Ranking 4 shapes of H₆⁵⁺

Shape I: Sites 1–6 are fixed in the xy plane at (0,0), (2,0), (3,1), (4,2), (6,2) and (8,2), with x in units of 0.45 and y in units of 0.45√3.
Shape II: Sites 1–6 are fixed in the xy plane at (0,0), (0,2), (1,1), (2,0), (2,2) and (3,3), with x in units of 0.45 and y in units of 0.45√3.
Shape III: Sites 1–6 are fixed in the xy plane at (0,1), (1,0), (1,2), (3,0), (3,2) and (5,2), with x in units of 0.45 and y in units of 0.45√3.
Shape IV: Sites 1–6 are fixed in the xy plane at (0,1), (1,0), (1,2), (3,2), (5,2) and (7,2), with x in units of 0.45 and y in units of 0.45√3.
Each site holds a proton. An electron in ℝ³ has H = −½Δ − Σ Zᵢ/rᵢ in atomic units, Zᵢ being the 6 charges and rᵢ its distances to them. How do I, II, III and IV rank by the ground energy E, and by E + U with the nuclear repulsion U?

Bounds are rounded outwards (lower ones down, upper ones up). Differences and the percentage come from the printed bounds.

First, each one's point group, its repulsion, and the upper bound from an atomic orbital exp(−Zᵢrᵢ) on the best site:
I (Cs): U = 5/0.9 + 2/√2.43 + 2/1.8 + 3/√5.67 + 2/√9.72 + 1/√15.39 is in [10.1059, 10.1060]. Site 3 feels the potential 2/0.9 + 2/1.56 + 1/2.38 ≈ 3.92, and gives E ≤ −3.56.
II (Cs): U = 7/0.9 + 3/√2.43 + 3/1.8 + 1/√5.67 + 1/2.7 is in [12.1592, 12.1593]. Site 3 feels the potential 4/0.9 + 1/1.8 ≈ 5.00, and gives E ≤ −4.06.
III (Cs): U = 5/0.9 + 4/√2.43 + 4/1.8 + 2/√5.67 is in [11.1837, 11.1838]. Site 5 feels the potential 2/0.9 + 2/1.56 + 1/1.8 ≈ 4.06, and gives E ≤ −3.67.
IV (Cs): U = 5/0.9 + 2/√2.43 + 3/1.8 + 2/√5.67 + 1/2.7 + 1/√9.72 + 1/√10.53 is in [10.3444, 10.3445]. Site 4 feels the potential 2/0.9 + 1/1.56 + 2/1.8 ≈ 3.97, and gives E ≤ −3.61.

By Lieb's monotonicity theorem, E can't fall if none of the 15 distances shrinks.
E(II) ≤ E(I): sending II's sites 1–6 to I's 1, 4, 3, 2, 5, 6 stretches R₁₂ from 1.56 to 2.38, R₁₃ from 0.9 to 1.56, R₁₅ from 1.8 to 3.12, R₁₆ from 2.7 to 3.92, R₂₆ from 1.56 to 1.8, R₃₅ from 0.9 to 1.56 and 3 more.
E(II) ≤ E(IV): sending II's sites 1–6 to IV's 1, 4, 3, 2, 5, 6 stretches R₁₅ from 1.8 to 2.38, R₁₆ from 2.7 to 3.24, R₂₆ from 1.56 to 1.8, R₃₄ from 0.9 to 1.56, R₃₅ from 0.9 to 1.8, R₃₆ from 1.8 to 2.7 and 2 more.
E(III) ≤ E(I): sending III's sites 1–6 to I's 3, 2, 4, 1, 5, 6 stretches R₂₃ from 1.56 to 1.8, R₂₅ from 1.8 to 2.38, R₂₆ from 2.38 to 3.12, R₃₄ from 1.8 to 2.38, R₄₅ from 1.56 to 3.12 and R₄₆ from 1.8 to 3.92.
E(III) ≤ E(IV): sending III's sites 1–6 to IV's 3, 1, 4, 2, 5, 6 stretches R₁₅ from 1.56 to 1.8, R₁₆ from 2.38 to 2.7, R₂₅ from 1.8 to 2.38, R₂₆ from 2.38 to 3.24, R₄₅ from 1.56 to 2.38 and R₄₆ from 1.8 to 3.12.

Write E = −k²/2. Relative to −½Δ + k²/2, each k/rᵢ has the eigenvalue 1/n on the nth shell of Sturmians (hydrogen orbitals with exponent k) about its site. Raising these to 1/(N+1) past shell N can only strengthen the attraction, and dropping them only weaken it, so finite matrices enclose E (Birman–Schwinger). The table has these enclosures, and how many of the 6 pairs they order.
N | I | II | III | IV | by E | by E+U | time
2 | [−4.83, −2.98] | [−5.36, −3.82] | [−5.01, −3.48] | [−4.87, −3.11] | 0 | 0 | 0.1 s
4 | [−4.28, −3.94] | [−5.04, −4.87] | [−4.66, −4.51] | [−4.37, −4.07] | 5 | 5 | 0.2 s
6 | [−4.221, −4.155] | [−5.016, −4.986] | [−4.637, −4.606] | [−4.316, −4.259] | 6 | 6 | 0.6 s
8 | [−4.211, −4.188] | [−5.011, −4.999] | [−4.632, −4.619] | [−4.308, −4.288] | 6 | 6 | 2.2 s
10 | [−4.208, −4.197] | [−5.0093, −5.0033] | [−4.6295, −4.6234] | [−4.3044, −4.2952] | 6 | 6 | 6.6 s

With the best bounds above, the differences in E are III − II in [0.373, 0.386], IV − III in [0.319, 0.335] and I − IV in [0.087, 0.108]. So II < III < IV < I. The widest enclosure is 1.4% of the least difference between II and I, 0.7953. The differences in E + U are IV − I in [0.131, 0.152], III − IV in [0.504, 0.521] and II − III in [0.589, 0.602]. So I < IV < III < II.